# Aronszajn's intermediate Hamiltonians, which keep a few squares of a positive perturbation: one N–H σ bond and one N–N π bond of trans-diazene with its N3–H4 bond stretched to 2.10 Å

trans-diazene (H₂N₂, SMILES [H]/N=N/[H], with its heavy atoms numbered from the left), with its N3–H4 bond stretched from 1.04 to 2.10 Å. Bond lengths in Å: N2–N3 1.23. We keep 4 electrons in 4 localized RHF/6-31G* orbitals, and freeze the other 12. Filled in the mean field: 1 = π(N2–N3), 2 = σ(N3–H4). Empty: 3 = σ*(N3–H4), 4 = π*(N2–N3). The exchange integrals (pq|pq) listed below are rounded up, to keep the repulsion positive.

H = Σ h_pq E_pq + ½ Σ (pq|rs) (E_pq E_rs − δ_qr E_ps), where E_pq = a†_p↑ a_q↑ + a†_p↓ a_q↓. It is defined by these rounded integrals, in millihartree, with h_pq = h_qp and (pq|rs) = (qp|rs) = (rs|pq). Any others are zero.
h11 = −1762, h22 = −1510, h33 = −1399, h44 = −1462, h14 = 138, h23 = −262
(11|11) = 538, (11|22) = 339, (11|33) = 377, (11|44) = 547, (22|22) = 451, (22|33) = 457, (22|44) = 354, (33|33) = 489, (33|44) = 400, (44|44) = 584
(12|12) = 9, (13|13) = 10, (14|14) = 175, (23|23) = 183, (24|24) = 10, (34|34) = 14
(11|14) = 4, (11|23) = 128, (22|14) = −75, (22|23) = 13, (33|14) = −76, (33|23) = 33, (44|14) = −8, (44|23) = 143
(12|13) = 8, (12|24) = −8, (12|34) = −9, (13|24) = −8, (13|34) = −8, (14|23) = −55, (24|34) = 10

Proved bounds are rounded outwards, and the gaps between them come from the printed numbers. Means, estimates and other approximate numbers below are rounded one at a time, so a list of them can miss its exact total in the last digit, and one that shows as zero may just be small.

Let E be the lowest energy of 4 electrons in a singlet. The plan is to write H = B + V, where B's spectrum is known and V is positive, and then to keep just enough of V. We use the whole space to decide what to keep. But the proof needs V's action on only a few states, so it also works when there are infinitely many, provided that B has only finitely many levels, and no continuum, below E. Write n1 = E_11, T12 = E_12 + E_21 and so on.

## A trial state

H is small enough to diagonalize numerically, so we use the ground state and its energy to choose a short trial state, allowing up to nine configurations and 30 determinants in all. For an upper bound, mix these configurations, where |2↑↓0⟩ means a†_1↑ a†_1↓ a†_2↑ a†_3↓ acting on the vacuum, and so on:
φ1 = |2200⟩
φ2 = |2020⟩
φ3 = |0202⟩
φ4 = |0022⟩
φ5 = |↑↓↑↓⟩ − |↑↓↓↑⟩ − |↓↑↑↓⟩ + |↓↑↓↑⟩
φ6 = |2↑↓0⟩ − |2↓↑0⟩
The determinant |2200⟩ has the energy −2·1762 − 2·1510 + 538 + 451 + 4·339 − 2·9 = −4217. By the Slater–Condon rules, the lower triangle of ⟨φi|H + 4217|φj⟩ is
φ1: 0
φ2: 183, 410
φ3: 175, 0, 704
φ4: 0, 175, 183, 1140
φ5: 126, 74, 74, 126, 1568
φ6: −2, 38, 0, 0, 2, 750
Take ψ = 100 φ1 − 37 φ2 − 23 φ3 + 9 φ4 − 5 φ5 + 2 φ6. Then ⟨ψ|H + 4217|ψ⟩ = −1382670 and ⟨ψ|ψ⟩ = 12087, so E ≤ −4217 − 1382670/12087 ≤ −4331.3.

## Choosing the solvable part

Taking V to be the whole repulsion would leave a lowest energy of about −7076, which is far too low. So put only the repulsion of the density's fluctuation into V. That is ½ Σ (pq|rs) δE_pq δE_rs, with each δE measured from its mean in φ1, and an exact Cholesky factorization shows that it is a sum of squares. What it leaves of H is
−3334 − 374 n1 − 256.5 n2 − 79 n3 − 51.5 n4 + 6 T14 − 12 T23
Squaring a_p ± a_q and its adjoint bounds each ±T_pq by n_p + n_q, by 4 − n_p − n_q, and so by 2. Use the first if φ1 has fewer than two electrons in p and q, the second if it has more, and otherwise 2. Putting those squares into V too leaves
B = −3370 − 374 n1 − 256.5 n2 − 79 n3 − 51.5 n4

From here on, measure energies from −4217, so that the upper bound from ψ is −114.3. With the occupations written in a row, the lowest of B's 20 singlet levels are
−414 for 2200, −236.5 for 2110, −209 for 2101, −119 for 1210, −91.5 for 1201, −59 for 2020, −31.5 for 2011
Each square that we keep will have rank one, so adding it to B can lift only one level past a given energy. So a tight bound needs a square for each level of B below E. If no level lies between E and the energy of ψ, that is four squares.

## Keeping one square

Since V = H − B is positive, the Cauchy–Schwarz inequality gives V ≥ V|ψ⟩⟨ψ|V/⟨ψ|V|ψ⟩. More generally, for several states u,
V ≥ Σ V|u_j⟩ (S⁻¹)_jk ⟨u_k|V, with S_jk = ⟨u_j|V|u_k⟩,
because the difference is (1 − R)† V (1 − R), for R = Σ |u_j⟩ (S⁻¹)_jk ⟨u_k|V. Call B plus the right-hand side H′. It acts on each u just as H does, so it is best to start with a good trial state.
For the normalized ψ, V has a mean of about 220, and Vψ has a length of about 289, with 89% of its weight on 2200, 6.2% on 0202 and 4.0% on 0022, leaving out any smaller parts.

The lowest levels of H′ are now about −236.7, −209.0 and −119.0. In its lowest state, the part of V that has been left out has a mean of about 611.0.

## The second square

Let w be the lowest state of H′, normalized, and V′ the part of V that is left out. Adding a state χ to the u raises the energy of w by ⟨χ|V′|w⟩²/⟨χ|V′|χ⟩, but the lowest level can't rise past the present second one. For each new square, we evaluate that formula for every configuration of up to six determinants that the u don't already span. The leading candidates are those in the top three, either by that formula or by their weight in w. Here are the leading candidates out of 20 configurations, with computed values.

|2200⟩: weight 0.002 in w, raises its energy by 1.5, new lowest level −236.2
|2↑↓0⟩ − |2↓↑0⟩: weight 0.998 in w, raises its energy by 610.9, new lowest level −209.0
|↑20↓⟩ − |↓20↑⟩: weight 0.000 in w, raises its energy by 16.8, new lowest level −233.6
|0202⟩: weight 0.000 in w, raises its energy by 0.0, new lowest level −236.6
|0↑↓2⟩ − |0↓↑2⟩: weight 0.000 in w, raises its energy by 44.8, new lowest level −216.9

Take χ1 = |2↑↓0⟩ − |2↓↑0⟩. For the normalized χ1, V has a mean of about 612, and Vχ1 has a length of about 653, with 88% of its weight on 2110, 7.2% on 0112, 2.4% on 1021 and 2.4% on 1201, leaving out any smaller parts.

The lowest levels of H′ are now about −209.0, −119.0 and −115.1. In its lowest state, the part of V that has been left out has a mean of about 420.0.

## The third square

|2200⟩: weight 0.000 in w, raises its energy by 0.0, new lowest level −209.0
|2↑0↓⟩ − |2↓0↑⟩: weight 1.000 in w, raises its energy by 420.0, new lowest level −119.0
|2020⟩: weight 0.000 in w, raises its energy by 0.0, new lowest level −209.0
|20↑↓⟩ − |20↓↑⟩: weight 0.000 in w, raises its energy by 40.4, new lowest level −198.6
|↑↓02⟩ − |↓↑02⟩: weight 0.000 in w, raises its energy by 12.3, new lowest level −204.2

Take χ2 = |2↑0↓⟩ − |2↓0↑⟩. For the normalized χ2, V has a mean of about 420, and Vχ2 has a length of about 451, with 87% of its weight on 2101, 9.5% on 2011 and 2.8% on 1102, leaving out any smaller parts.

The lowest levels of H′ are now about −119.0, −115.1 and −96.5. In its lowest state, the part of V that has been left out has a mean of about 392.3.
The lowest level is now within about 12% of the upper bound, which is our rule for stopping.

## Proving the bound

Completing squares in two different orders shows that the number of levels of H′ below L is the number of levels of B below L, less the number of negative eigenvalues of the Weinstein–Aronszajn matrix
W_jk = S_jk + ⟨u_j|V (B − L)⁻¹ V|u_k⟩.
Take L = −119.1, which has three levels of B below it. With the states as written, and not normalized, the lower triangle of W is about
ψ: −51971
χ1: −2824, −4209
χ2: 0, 0, −1606
Gaussian elimination in exact arithmetic, on the unrounded matrix, gives pivots of about −51971, −4056 and −1606, of which three are negative. So H′ has no level below L, and E ≥ −4217 − 119.1 = −4336.1.

## Result

So −4336.1 ≤ E ≤ −4331.3 is proved for this Hamiltonian. The window is 4.8 millihartree wide, against the 114.3 by which the upper bound lies below the mean-field determinant. Diagonalizing in floating point gives E ≈ −4331.5, which isn't part of the proof.

# The same method for one C–O π bond and one lone pair of the cation [CH2+]OO

The cation CH₃O₂⁺ (SMILES [CH2+]OO, with its heavy atoms numbered from the left). Bond lengths in Å: C–O2 1.23. We keep 4 electrons in 4 localized RHF/cc-pVDZ orbitals, and freeze the other 20. Filled in the mean field: 1 = sp(O2), 2 = π(C–O2). Empty: 3 = π*(C–O2), 4 = outer sp(O2). Outer orbitals lie beyond the valence shells. The exchange integrals (pq|pq) listed below are rounded up, to keep the repulsion positive.

H = Σ h_pq E_pq + ½ Σ (pq|rs) (E_pq E_rs − δ_qr E_ps), where E_pq = a†_p↑ a_q↑ + a†_p↓ a_q↓. It is defined by these rounded integrals, in units of 10 millihartree, with h_pq = h_qp and (pq|rs) = (qp|rs) = (rs|pq). Any others are zero.
h11 = −328, h22 = −283, h33 = −185, h44 = −132, h14 = 50, h23 = 45
(11|11) = 92, (11|22) = 66, (11|33) = 44, (11|44) = 73, (22|22) = 67, (22|33) = 50, (22|44) = 55, (33|33) = 56, (33|44) = 39, (44|44) = 64
(12|12) = 7, (13|13) = 3, (14|14) = 17, (23|23) = 13, (24|24) = 3, (34|34) = 1
(11|14) = −23, (11|23) = −18, (22|14) = −14, (22|23) = −13, (33|14) = −7, (33|23) = 3, (44|14) = −14, (44|23) = −13
(12|13) = −4, (12|24) = −1, (12|34) = 1, (13|24) = 1, (13|34) = −1, (14|23) = 7, (24|34) = −1

Let E be the lowest energy of 4 electrons in a singlet.

## A trial state

H is small enough to diagonalize numerically, so we use the ground state and its energy to choose a short trial state, allowing up to nine configurations and 30 determinants in all. For an upper bound, mix these configurations, where |2↑↓0⟩ means a†_1↑ a†_1↓ a†_2↑ a†_3↓ acting on the vacuum, and so on:
φ1 = |2200⟩
φ2 = |2020⟩
φ3 = |0202⟩
φ4 = |↑↑↓↓⟩ − |↑↓↑↓⟩ − |↓↑↓↑⟩ + |↓↓↑↑⟩
φ5 = |2↑↓0⟩ − |2↓↑0⟩
φ6 = |0220⟩
φ7 = |↑02↓⟩ − |↓02↑⟩
φ8 = |0022⟩
φ9 = |2002⟩
The determinant |2200⟩ has the energy −2·328 − 2·283 + 92 + 67 + 4·66 − 2·7 = −813. By the Slater–Condon rules, the lower triangle of ⟨φi|H + 813|φj⟩ is
φ1: 0
φ2: 13, 105
φ3: 17, 0, 328
φ4: 26, 26, 26, 940
φ5: 0, 32, 0, 28, 108
φ6: 3, 7, 1, −4, 8, 174
φ7: 0, 28, 0, 78, 26, −2, 582
φ8: 0, 17, 13, 26, 0, 3, 46, 453
φ9: 3, 1, 7, −4, −2, 0, 2, 3, 307
Take ψ = 200 φ1 − 26 φ2 − 10 φ3 − 5 φ4 + 8 φ5 − 3 φ6 + φ7 + φ8 − 2 φ9. Then ⟨ψ|H + 813|ψ⟩ = −131513 and ⟨ψ|ψ⟩ = 41020, so E ≤ −813 − 131513/41020 ≤ −816.20.

## Choosing the solvable part

Taking V to be the whole repulsion would leave a lowest energy of about −1281, which is far too low. So put only the repulsion of the density's fluctuation into V. That is ½ Σ (pq|rs) δE_pq δE_rs, with each δE measured from its mean in φ1, and an exact Cholesky factorization shows that it is a sum of squares. What it leaves of H is
−582 − 71.5 n1 − 62 n2 − 33.5 n3 + 81.5 n4 − 4.5 T14 − 9.5 T23
Squaring a_p ± a_q and its adjoint bounds each ±T_pq by n_p + n_q, by 4 − n_p − n_q, and so by 2. Use the first if φ1 has fewer than two electrons in p and q, the second if it has more, and otherwise 2. Putting those squares into V too leaves
B = −610 − 71.5 n1 − 62 n2 − 33.5 n3 + 81.5 n4

From here on, measure energies from −813, so that the upper bound from ψ is −3.20. With the occupations written in a row, the lowest of B's 20 singlet levels are
−64 for 2200, −35.5 for 2110, −26 for 1210, −7 for 2020, 2.5 for 1120, 12 for 0220, 79.5 for 2101
Each square that we keep will have rank one, so adding it to B can lift only one level past a given energy. So a tight bound needs a square for each level of B below E. If no level lies between E and the energy of ψ, that is four squares.

## Keeping one square

For the normalized ψ, V has a mean of about 58.5, and Vψ has a length of about 61.6, with 95% of its weight on 2200 and 3.7% on 0202, leaving out any smaller parts.

The lowest levels of H′ are now about −35.54, −26.00 and −7.17. In its lowest state, the part of V that has been left out has a mean of about 89.38.

## The second square

Here are the leading candidates out of 20 configurations, with computed values.

|2200⟩: weight 0.003 in w, raises its energy by 1.27, new lowest level −35.22
|2↑↓0⟩ − |2↓↑0⟩: weight 0.997 in w, raises its energy by 89.37, new lowest level −26.00
|2020⟩: weight 0.000 in w, raises its energy by 4.26, new lowest level −34.72
|0202⟩: weight 0.000 in w, raises its energy by 0.00, new lowest level −35.54
|0↑↓2⟩ − |0↓↑2⟩: weight 0.000 in w, raises its energy by 2.37, new lowest level −33.93

Take χ1 = |2↑↓0⟩ − |2↓↑0⟩. For the normalized χ1, V has a mean of about 89.5, and Vχ1 has a length of about 96.3, with 86% of its weight on 2110, 5.5% on 2020, 3.1% on 0112 and 1.8% on 1201, leaving out any smaller parts.

The lowest levels of H′ are now about −26.00, −9.61 and −3.24. In its lowest state, the part of V that has been left out has a mean of about 86.00.

## The third square

|2200⟩: weight 0.000 in w, raises its energy by 0.00, new lowest level −26.00
|2↑0↓⟩ − |2↓0↑⟩: weight 0.000 in w, raises its energy by 0.02, new lowest level −25.99
|↑2↓0⟩ − |↓2↑0⟩: weight 1.000 in w, raises its energy by 86.00, new lowest level −9.61
|↑↓20⟩ − |↓↑20⟩: weight 0.000 in w, raises its energy by 4.79, new lowest level −25.17
|02↑↓⟩ − |02↓↑⟩: weight 0.000 in w, raises its energy by 2.16, new lowest level −24.75

Take χ2 = |↑2↓0⟩ − |↓2↑0⟩. For the normalized χ2, V has a mean of about 86.0, and Vχ2 has a length of about 91.0, with 89% of its weight on 1210, 7.5% on 1120 and 2.7% on 0211, leaving out any smaller parts.

The lowest levels of H′ are now about −9.61, −3.24 and −0.58. In its lowest state, the part of V that has been left out has a mean of about 96.09.

## The fourth square

|2200⟩: weight 0.033 in w, raises its energy by 75.11, new lowest level −3.25
|2020⟩: weight 0.852 in w, raises its energy by 95.90, new lowest level −3.25
|↑02↓⟩ − |↓02↑⟩: weight 0.000 in w, raises its energy by 2.10, new lowest level −8.55
|0220⟩: weight 0.001 in w, raises its energy by 0.60, new lowest level −9.54

Take χ3 = |2020⟩. For the normalized χ3, V has a mean of about 112.0, and Vχ3 has a length of about 118.9, with 89% of its weight on 2020, 3.6% on 2110, 2.8% on 1021 and 2.0% on 0022, leaving out any smaller parts.

The lowest levels of H′ are now about −3.25, −0.58 and 11.68. In its lowest state, the part of V that has been left out has a mean of about 0.05.
The lowest level is now within about 12% of the upper bound, which is our rule for stopping.

## Proving the bound

Take L = −3.26, which has four levels of B below it. With the states as written, and not normalized, the lower triangle of W is about
ψ: −1564
χ1: 649, −578
χ2: 0, 0, −258
χ3: 1954, −1008, 0, −3252
Gaussian elimination in exact arithmetic, on the unrounded matrix, gives pivots of about −1564, −309, −258 and −685, of which four are negative. So H′ has no level below L, and E ≥ −813 − 3.26 = −816.26.

## Result

So −816.26 ≤ E ≤ −816.20 is proved for this Hamiltonian. The window is 0.06 wide (about 0.60 millihartree), against the 3.2 by which the upper bound lies below the mean-field determinant. Diagonalizing in floating point gives E ≈ −816.23, which isn't part of the proof.

# The same method for 5 electrons in 4 orbitals of the ozonide ion with its O1–O2–O3 angle at 120°

The ozonide ion (O₃⁻, SMILES [O]O[O-], with its heavy atoms numbered from the left), with its O1–O2–O3 angle set to 120°. Bond lengths in Å: O1–O2, O2–O3 1.33. We keep 5 electrons in 4 localized ROHF/cc-pVDZ orbitals of the doublet, and freeze the other 20. Filled in the mean field: 1 = σ(O2–O3), 2 = π(O1–O2). Half filled: 3 = π*(O1–O2–O3). Empty: 4 = σ*(O2–O3). The exchange integrals (pq|pq) listed below are rounded up, to keep the repulsion positive.

H = Σ h_pq E_pq + ½ Σ (pq|rs) (E_pq E_rs − δ_qr E_ps), where E_pq = a†_p↑ a_q↑ + a†_p↓ a_q↓. It is defined by these rounded integrals, in units of 5 millihartree, with h_pq = h_qp and (pq|rs) = (qp|rs) = (rs|pq). Any others are zero.
h11 = −588, h22 = −408, h33 = −410, h44 = −351, h14 = −56, h23 = 45
(11|11) = 170, (11|22) = 76, (11|33) = 111, (11|44) = 149, (22|22) = 122, (22|33) = 93, (22|44) = 70, (33|33) = 110, (33|44) = 105, (44|44) = 148
(12|12) = 2, (13|13) = 5, (14|14) = 43, (23|23) = 28, (24|24) = 2, (34|34) = 5
(11|14) = 12, (11|23) = −26, (22|14) = 15, (22|23) = 19, (33|14) = 17, (33|23) = −15, (44|14) = −5, (44|23) = −23
(12|13) = −3, (12|24) = 1, (12|34) = −2, (13|24) = −2, (13|34) = 3, (14|23) = −7, (24|34) = −2

Let E be the lowest energy of 5 electrons in a doublet.

## A trial state

H is small enough to diagonalize numerically, so we use the ground state and its energy to choose a short trial state, allowing up to nine configurations and 30 determinants in all. For an upper bound, mix these configurations, where |22↑0⟩ means a†_1↑ a†_1↓ a†_2↑ a†_2↓ a†_3↑ acting on the vacuum, and so on:
φ1 = |22↑0⟩
φ2 = |02↑2⟩
φ3 = |↑↑2↓⟩ + |↑↓2↑⟩ − 2|↓↑2↑⟩
φ4 = |↑2↑↓⟩ − |↑2↓↑⟩
The determinant |22↑0⟩ has the energy −2·588 − 2·408 − 410 + 170 + 122 + 4·76 + 2·111 + 2·93 − 2·2 − 5 − 28 = −1435. By the Slater–Condon rules, the lower triangle of ⟨φi|H + 1435|φj⟩ is
φ1: 0
φ2: 43, 416
φ3: −21, −15, 1641
φ4: −5, 21, 9, 368
Take ψ = 100 φ1 − 10 φ2 + φ3 + 2 φ4. Then ⟨ψ|H + 1435|ψ⟩ = −47991 and ⟨ψ|ψ⟩ = 10114, so E ≤ −1435 − 47991/10114 ≤ −1439.74.

## Choosing the solvable part

Taking V to be the whole repulsion would leave a lowest energy of about −2473, which is far too low. So put only the repulsion of the density's fluctuation into V. That is ½ Σ (pq|rs) δE_pq δE_rs, with each δE measured from its mean in φ1, and an exact Cholesky factorization shows that it is a sum of squares. What it leaves of H is
−1351 − 95 n1 + 4 n2 + 34 n3 + 93 n4 + 9.5 T14 + 16.5 T23
Squaring a_p ± a_q and its adjoint bounds each ±T_pq by n_p + n_q, by 4 − n_p − n_q, and so by 2. Use the first if φ1 has fewer than two electrons in p and q, the second if it has more, and otherwise 2. Putting those squares into V too leaves
B = −1436 − 95 n1 + 20.5 n2 + 50.5 n3 + 93 n4

From here on, measure energies from −1435, so that the upper bound from ψ is −4.74. With the occupations written in a row, the lowest of B's 20 doublet levels are
−99.5 for 2210, −69.5 for 2120, −57 for 2201, −27 for 2111 (two states), 3 for 2021, 15.5 for 2102, 45.5 for 2012
Each square that we keep will have rank one, so adding it to B can lift only one level past a given energy. So a tight bound needs a square for each level of B below E. If no level lies between E and the energy of ψ, that is five squares.

## Keeping one square

For the normalized ψ, V has a mean of about 90.8, and Vψ has a length of about 98.9, with 91% of its weight on 2210 and 8.7% on 0212, leaving out any smaller parts.

The lowest levels of H′ are now about −69.50, −57.00 and −27.00. In its lowest state, the part of V that has been left out has a mean of about 122.50.

## The second square

Here are the leading candidates out of 20 configurations, with computed values.

|22↑0⟩: weight 0.000 in w, raises its energy by 0.01, new lowest level −69.50
|220↑⟩: weight 0.000 in w, raises its energy by 0.00, new lowest level −69.50
|2↑20⟩: weight 1.000 in w, raises its energy by 122.50, new lowest level −57.00
|↑2↓↑⟩ − |↓2↑↑⟩: weight 0.000 in w, raises its energy by 0.42, new lowest level −69.25
|0↑22⟩: weight 0.000 in w, raises its energy by 11.38, new lowest level −61.73

Take χ1 = |2↑20⟩. For the normalized χ1, V has a mean of about 122.5, and Vχ1 has a length of about 130.3, with 88% of its weight on 2120 and 11% on 0122, leaving out any smaller parts.

The lowest levels of H′ are now about −57.00, −27.00 and −27.00. In its lowest state, the part of V that has been left out has a mean of about 134.00.

## The third square

|22↑0⟩: weight 0.000 in w, raises its energy by 0.00, new lowest level −57.00
|220↑⟩: weight 1.000 in w, raises its energy by 134.00, new lowest level −27.24
|2↑↓↑⟩ − |2↓↑↑⟩: weight 0.000 in w, raises its energy by 0.49, new lowest level −56.94
|202↑⟩: weight 0.000 in w, raises its energy by 3.03, new lowest level −56.48
|↑202⟩: weight 0.000 in w, raises its energy by 2.68, new lowest level −55.54

Take χ2 = |220↑⟩. For the normalized χ2, V has a mean of about 134.0, and Vχ2 has a length of about 139.1, with 93% of its weight on 2201, 4.1% on 2021 and 2.1% on 1202, leaving out any smaller parts.

The lowest levels of H′ are now about −27.24, −27.00 and −5.00. In its lowest state, the part of V that has been left out has a mean of about 199.16.

## The fourth square

|2↑↓↑⟩ − |2↓↑↑⟩: weight 0.932 in w, raises its energy by 190.39, new lowest level −27.01
2|2↑↑↓⟩ − |2↑↓↑⟩ − |2↓↑↑⟩: weight 0.057 in w, raises its energy by 9.82, new lowest level −27.22
|202↑⟩: weight 0.000 in w, raises its energy by 13.59, new lowest level −27.02

Take χ3 = |2↑↓↑⟩ − |2↓↑↑⟩. For the normalized χ3, V has a mean of about 201.5, and Vχ3 has a length of about 211.2, with 91% of its weight on 2111 and 7.5% on 2021, leaving out any smaller parts.

The lowest levels of H′ are now about −27.01, −5.00 and −2.39. In its lowest state, the part of V that has been left out has a mean of about 152.29.

## The fifth square

2|2↑↑↓⟩ − |2↑↓↑⟩ − |2↓↑↑⟩: weight 0.999 in w, raises its energy by 152.28, new lowest level −5.00
|202↑⟩: weight 0.000 in w, raises its energy by 0.03, new lowest level −27.01
|↑202⟩: weight 0.000 in w, raises its energy by 0.04, new lowest level −26.99
|↑↓↑2⟩ − |↓↑↑2⟩: weight 0.000 in w, raises its energy by 2.06, new lowest level −25.97
2|↑↑↓2⟩ − |↑↓↑2⟩ − |↓↑↑2⟩: weight 0.000 in w, raises its energy by 0.80, new lowest level −26.64

Take χ4 = 2|2↑↑↓⟩ − |2↑↓↑⟩ − |2↓↑↑⟩. For the normalized χ4, V has a mean of about 152.5, and Vχ4 has a length of about 154.3, with 98% of its weight on 2111 and 2.2% on 1112, leaving out any smaller parts.

The lowest levels of H′ are now about −5.00, −2.43 and 15.18. In its lowest state, the part of V that has been left out has a mean of about 2.19.
The lowest level is now within about 12% of the upper bound, which is our rule for stopping.

## Proving the bound

Take L = −5.01, which has five levels of B below it. With the states as written, and not normalized, the lower triangle of W is about
ψ: −137
χ1: 79.4, −102
χ2: 0, 0, −115
χ3: 0, 0, −132, −2448
χ4: 0, 0, −73.4, 198, −5409
Gaussian elimination in exact arithmetic, on the unrounded matrix, gives pivots of about −137, −56, −115, −2295 and −5327, of which five are negative. So H′ has no level below L, and E ≥ −1435 − 5.01 = −1440.01.

## Result

So −1440.01 ≤ E ≤ −1439.74 is proved for this Hamiltonian. The window is 0.27 wide (about 1.4 millihartree), against the 4.74 by which the upper bound lies below the mean-field determinant. Diagonalizing in floating point gives E ≈ −1439.78, which isn't part of the proof.